Stark shift of 1,3-dioxole at 20 kV/cm

Treat 1,3-dioxole (SMILES C1=COCO1) as a rigid rotor with principal axes a, b and c, ignoring nuclear spin. Its calculated dipole (B3LYP/def2-SVPD) is 0.41 D along the b axis. With no angular momentum about the field, a state is a function of the field's direction n = (x, y, z) in the frame (a, b, c). In GHz, with its rounded rotational constants, a coupling of 0.5034 per D·kV/cm and L = −i n×∇ on the unit sphere,

H = 8.899 L_x² + 8.657 L_y² + 4.518 L_z² − 4.13y.

Bound its lowest eigenvalue E, and how well 20 kV/cm orients the dipole. All claims are about this model, not about experiment.

Bounds, including derived ones and any figure marked "at least", are rounded outwards (lower ones down, upper ones up). Gaps and percentages come from the printed bounds.

The field term alone gives E ≥ −4.13. To use the kinetic energy, take Barta's bound E ≥ min Hψ/ψ with ψ = exp(k·n). The linear part of this local energy is (13.417k_y − 4.13)y, when k_x = k_z = 0, and the rest is −8.899(n×k)_x² − 8.657(n×k)_y² − 4.518(n×k)_z². Cancelling the linear part, with k ≈ (0, 0.308, 0), proves E ≥ −0.844. The better choice k = (0, 0.28, 0) has

Hψ/ψ ≈ −0.3732y − 0.3542x² − 0.6977z².

Add 0.698(x² + y² + z² − 1), which is zero, and complete the squares:

0.3438x² + 0.698(y − 0.2674)² + 0.0003184z² − 0.7479.

Done in exact fractions, this gives E ≥ −0.748.

From above, k = (0, 0.3, 0) has |⟨n⟩| = coth 2|k| − 1/(2|k|) = 0.1953589, with |k| = 0.3000000, and energy (0.1953589/0.3000000)(6.7085·0.3² − 4.13·0.3). Hence E ≤ −0.41366.

For a convergent ladder, keep the spherical harmonics up to J, and within the rest replace the field term by its minimum, −4.13. That lowers H and leaves only shell J + 1 coupled; higher shells lie above 4.518(J + 2)(J + 3) − 4.13. At J = 0 the coupled levels solve E = −4.13²/[3(9.287 − E)], the rest of shell 1 lies at 9.045 and 13.426, and the bound is the least of all these.

J | lower | Ritz (upper) | gap/|E| | time
0 | −0.58 | 0 | 140% | 5 ms
1 | −0.4150 | −0.4111 | 0.94% | 4 ms
2 | −0.4145221 | −0.4145165 | 0.0014% | 5 ms
3 | −0.41452172 | −0.41452171 | 2.4×10⁻⁶% | 6 ms

So the exponentials miss E by 80% from below and 0.21% from above, and the ladder passes them at J = 0 and J = 2. Second-order perturbation theory, −(4.13²/13.417)/3 = −0.42376, is too low by at least 0.0092. Harmonic libration about the field, with quanta 6.109 and 8.574, gives half their sum less 4.13, or 3.2115, too high by at least 3.6.

E is concave in the field, and its slope against the relative field is −4.13⟨cos⟩, for the angle between dipole and field. At 19.8 and 20.2 kV/cm it is at least −0.406445 and −0.422674, against at most −0.414521 midway. So (−0.406445 + 0.414521)/0.01 ≤ 4.13⟨cos⟩ ≤ (−0.414521 + 0.422674)/0.01, and for 1,3-dioxole ⟨cos⟩ lies in [0.1955, 0.1975]. The next eigenvalue of this H, 13.175 above E without a field, lies in [13.02361, 13.02362] by the last row's matrices, which is 13.4381 to 13.4382 above it.

Gaps and ratios use the printed bounds unless stated. Intermediate decimals and uncertified values are each rounded from full precision, but the libration estimate uses the printed ones. The comparisons with E use the table's best bounds, which are tighter than the worked exponentials'.